Spectral gap of a quantum graph with ten vertices and 17 wires

The wires are AB, BC, BI, CI, DF, DG, DH, EF, FH of length 1; AC, AD, CG, DE, EI, FI, GJ of length 2; HI of length 3. The Hamiltonian is −d²/dx², with ψ continuous and outgoing slopes that add up to zero at each vertex, so λ₁ = 0. Bound the gap λ₂. How far does it rise when two vertices are merged?

Bounds are rounded outwards (lower ones down, upper ones up). Percentages and ratios come from the printed bounds.

Cutting GJ disconnects the graph, so rearrangement compares it only with an interval of the same length 26 (Nicaise): λ₂ ≥ π²/676 ≥ 0.0146.

From above, take ψ linear on each wire, with A = −1, B = −1, C = 0, D = 0, E = −1, F = −1, G = 4, H = −1, I = −1, J = 9.

wire | ℓ | ∫ψ′² | ∫ψ | ∫ψ²
AB | 1 | 0 | −1 | 1
AC | 2 | 1/2 | −1 | 2/3
AD | 2 | 1/2 | −1 | 2/3
BC | 1 | 1 | −1/2 | 1/3
BI | 1 | 0 | −1 | 1
CG | 2 | 8 | 4 | 32/3
CI | 1 | 1 | −1/2 | 1/3
DE | 2 | 1/2 | −1 | 2/3
DF | 1 | 1 | −1/2 | 1/3
DG | 1 | 16 | 2 | 16/3
DH | 1 | 1 | −1/2 | 1/3
EF | 1 | 0 | −1 | 1
EI | 2 | 0 | −2 | 2
FH | 1 | 0 | −1 | 1
FI | 2 | 0 | −2 | 2
GJ | 2 | 25/2 | 13 | 266/3
HI | 3 | 0 | −3 | 3
all | 26 | 42 | 3 | 119

With its mean removed, λ₂ ≤ 42/(119 − 3²/26) = 1092/3085 ≤ 0.3540.

On all such functions, ∫ψ′² − 0.33∫ψ² has the diagonal (1.45, 2.67, 2.34, 3.23, 1.45, 2.95, 1.45, 1.783, 2.343, 0.28) and the off-diagonals −1.055 for ℓ = 1, −0.61 for ℓ = 2 and −0.4983 for ℓ = 3. Of its pivots 1.45, 1.90, 0.903, 2.46, 1.30, 1.16, −0.786, 4.83, 4.31, 0.026, one is negative, so these functions' gap exceeds 0.33. The rest of a general ψ vanishes at the vertices, adds its energy without a cross term, and costs at least π²/9. By Cauchy–Schwarz, 1/λ₂ ≤ 1/0.33 + 9/π², so λ₂ ≥ 0.2536. Dividing the wires into equal elements, the same two arguments give:

length | nodes | lower | upper | width/upper | time
1 | 19 | 0.310 | 0.321 | 3.4% | 1 ms
1/2 | 45 | 0.3121 | 0.3147 | 0.83% | 2 ms
1/4 | 97 | 0.31250 | 0.31313 | 0.20% | 6 ms
1/8 | 201 | 0.31259 | 0.31275 | 0.051% | 30 ms

On a wire of length ℓ, a solution of energy k² is fixed by its end values, which allows an exact count. The number of levels below k² is Σ⌊kℓ/π⌋ plus the number of negative Gaussian pivots of the vertex matrix with diagonal Σ cot kℓ and off-diagonals −1/sin kℓ.

Here every kℓ is below π, so only the pivots count.

k | pivots, A to J | count
0.55912 | 2.57, 3.41, 1.55, 4.27, 2.28, 1.97, −2.01, 6.87, 7.65, 1.6×10⁻⁵ | 1
0.55913 | 2.57, 3.41, 1.55, 4.27, 2.28, 1.97, −2.01, 6.87, 7.65, −2.2×10⁻⁵ | 2

The count alone gives 0.312615 ≤ λ₂ ≤ 0.312627, and its lower bound is 21 times the first one.

Merging is one constraint, so the new gap lies between λ₂ and λ₃. The same count gives λ₃ ≤ 0.4150, and is repeated for eight of the 45 pairs, starting where the trial ψ differs most.

merged | trial ψ at its vertices | new λ₂ ≥ | new λ₂ ≤ | change of midpoint
A with J | −1, 9 | 0.39128 | 0.39129 | +25%
C with J | 0, 9 | 0.39294 | 0.39295 | +26%
G with H | 4, −1 | 0.38574 | 0.38575 | +23%
A with D | −1, 0 | 0.31478 | 0.31479 | +0.69%
C with I | 0, −1 | 0.32337 | 0.32338 | +3.4%
A with E | −1, −1 | 0.31331 | 0.31332 | +0.22%
B with H | −1, −1 | 0.31262 | 0.31263 | unresolved
F with H | −1, −1 | 0.31265 | 0.31266 | +0.01%

Among these, the largest rise is 26%, for C with J.